The zero-point energy of springs on an infinite chain with second-neighbour bonds

Each site has a position x and a momentum p = −i∂/∂x. H is the sum of h over all shifts of the site numbers. Enclose the ground-state energy per site, e₀, for
  (a) 2h = p₁² + 3x₁² + (x₁ − x₂)² + (x₁ − x₃)²
  (b) 2h = p₁² + 2x₁² + 4(x₁ − x₂)² + 3(x₁ − x₃)²
  (c) 2h = p₁² + 2x₁² + 4(x₁ − x₂)² + (x₁ − x₃)²
  (d) 2h = p₁² + 2x₁² + 2(x₁ − x₂)² + 3(x₁ − x₃)²

Bounds are rounded outwards (lower ones down, upper ones up), and the rounded matrix W has its diagonal lowered where the proof needs it. Percentages come from the rounded numbers as printed.

(a) The potential is xᵀKx/2, with K = {K₁₁ = 7, K₁₂ = −1, K₁₃ = −1}, symmetric and periodic, with traces taken per cell. Dropping the springs gives e₀ ≥ √3/2 ≥ 0.8660, and a product of Gaussians gives e₀ ≤ ½Σ√Kᵢᵢ = √7/2 ≤ 1.3229. The exact answer is ½ tr √K, so let W be a rounded, symmetric √K. With A = ∇ + Wx and R = K − W², 2H = A†·A + ΣWᵢᵢ + xᵀRx. If R is diagonally dominant then R ⪰ 0, and ½ tr W is a lower bound. The energy of the state exp(−xᵀWx/2) exceeds that by ¼ tr(RW⁻¹), which is at most (tr R)/(4w) if W ⪰ w > 0.

Take W = {W₁₁ = 2.5, W₁₂ = −0.2, W₁₃ = −0.2}.
Then R = {R₁₁ = 0.59, R₁₂ = −0.08, R₁₃ = −0.04, R₁₄ = −0.08, R₁₅ = −0.04}, whose diagonal dominates by 0.11. So e₀ ≥ 1.25. Gershgorin's discs give w = 1.7, and e₀ ≤ 1.25 + 0.59/(4·1.7) = 909/680 ≤ 1.3368, which does not improve on the earlier upper bound.

Hence 1.25 ≤ e₀ ≤ 1.3229, a gap of 16% of the upper bound on what the springs add (1.3229 − 0.866 = 0.4569). Numerically (uncertified) e₀ ≈ 1.3068, so the lower bound has 78% of the slack.

(b) Now K = {K₁₁ = 16, K₁₂ = −4, K₁₃ = −3}. Without springs, e₀ ≥ √2/2 ≥ 0.7071, and a product of Gaussians gives e₀ ≤ ½Σ√Kᵢᵢ = 2.

Keeping only the diagonal and the bonds, take W = {W₁₁ = 3.4, W₁₂ = −0.6, W₁₃ = −0.5}.
Then R = {R₁₁ = 3.22, R₁₂ = −0.52, R₁₃ = 0.04, R₁₄ = −0.6, R₁₅ = −0.25}, whose diagonal dominates by 0.4. So e₀ ≥ 1.7. Gershgorin's discs give w = 1.2, and e₀ ≤ 1.7 + 3.22/(4·1.2) = 569/240 ≤ 2.3709, which does not improve on the earlier upper bound.

Take W = {W₁₁ = 3.72, W₁₂ = −0.6, W₁₃ = −0.46, W₁₄ = −0.08, W₁₅ = −0.04, W₁₆ = −0.02, W₁₇ = −0.02}.
Then R = {R₁₁ = 1.0008, R₁₂ = −0.1704, R₁₃ = −0.0752, R₁₄ = −0.0264, R₁₅ = −0.0524, R₁₆ = 0.0032, R₁₇ = 0.0816, R₁₈ = −0.0488, R₁₉ = −0.0232, R₁,₁₀ = −0.0048, R₁,₁₁ = −0.002, R₁,₁₂ = −0.0008, R₁,₁₃ = −0.0004}, whose diagonal dominates by 0.0224. So e₀ ≥ 1.86. Gershgorin's discs give w = 1.28, and e₀ ≤ 1.86 + 1.0008/(4·1.28) = 2631/1280 ≤ 2.0555, which does not improve on the earlier upper bound.

Hence 1.86 ≤ e₀ ≤ 2, a gap of 11% of the upper bound on what the springs add (2 − 0.7071 = 1.2929). Numerically e₀ ≈ 1.9267, so the upper bound has 52% of the slack.

(c) Now K = {K₁₁ = 12, K₁₂ = −4, K₁₃ = −1}. Without springs, e₀ ≥ √2/2 ≥ 0.7071, and a product of Gaussians gives e₀ ≤ ½Σ√Kᵢᵢ = √3 ≤ 1.7321.

Take W = {W₁₁ = 3, W₁₂ = −0.6, W₁₃ = −0.2}.
Then R = {R₁₁ = 2.2, R₁₂ = −0.64, R₁₃ = −0.16, R₁₄ = −0.24, R₁₅ = −0.04}, whose diagonal dominates by 0.04. So e₀ ≥ 1.5. Gershgorin's discs give w = 1.4, and e₀ ≤ 1.5 + 2.2/(4·1.4) = 53/28 ≤ 1.8929, which does not improve on the earlier upper bound.

Take W = {W₁₁ = 3.1, W₁₂ = −0.65, W₁₃ = −0.2, W₁₄ = −0.05}.
Then R = {R₁₁ = 1.46, R₁₂ = −0.25, R₁₃ = −0.2475, R₁₄ = 0.05, R₁₅ = −0.105, R₁₆ = −0.02, R₁₇ = −0.0025}, whose diagonal dominates by 0.11. So e₀ ≥ 1.55. Gershgorin's discs give w = 1.3, and e₀ ≤ 1.55 + 1.46/(4·1.3) = 119/65 ≤ 1.8308, which does not improve on the earlier upper bound.

Hence 1.55 ≤ e₀ ≤ 1.7321, a gap of 18% of the upper bound on what the springs add (1.7321 − 0.7071 = 1.025). Numerically e₀ ≈ 1.6622, so the lower bound has 62% of the slack.

(d) Now K = {K₁₁ = 12, K₁₂ = −2, K₁₃ = −3}. Without springs, e₀ ≥ √2/2 ≥ 0.7071, and a product of Gaussians gives e₀ ≤ ½Σ√Kᵢᵢ = √3 ≤ 1.7321.

Keeping only the diagonal and the bonds, take W = {W₁₁ = 3, W₁₂ = −0.4, W₁₃ = −0.5}.
Then R = {R₁₁ = 2.18, R₁₃ = −0.16, R₁₄ = −0.4, R₁₅ = −0.25}, whose diagonal dominates by 0.56. So e₀ ≥ 1.5. Gershgorin's discs give w = 1.2, and e₀ ≤ 1.5 + 2.18/(4·1.2) = 469/240 ≤ 1.9542, which does not improve on the earlier upper bound.

Take W = {W₁₁ = 3.26, W₁₂ = −0.36, W₁₃ = −0.48, W₁₄ = −0.06, W₁₅ = −0.04, W₁₆ = −0.02}.
Then R = {R₁₁ = 0.6412, R₁₂ = −0.0624, R₁₃ = −0.084, R₁₄ = −0.0024, R₁₅ = −0.0272, R₁₆ = 0.044, R₁₇ = −0.0564, R₁₈ = −0.024, R₁₉ = −0.004, R₁,₁₀ = −0.0016, R₁,₁₁ = −0.0004}, whose diagonal dominates by 0.0284. So e₀ ≥ 1.63. Gershgorin's discs give w = 1.34, and e₀ ≤ 1.63 + 0.6412/(4·1.34) = 4689/2680 ≤ 1.7497, which does not improve on the earlier upper bound.

Hence 1.63 ≤ e₀ ≤ 1.7321, a gap of 10% of the upper bound on what the springs add (1.7321 − 0.7071 = 1.025). Numerically e₀ ≈ 1.6789, so the upper bound has 52% of the slack.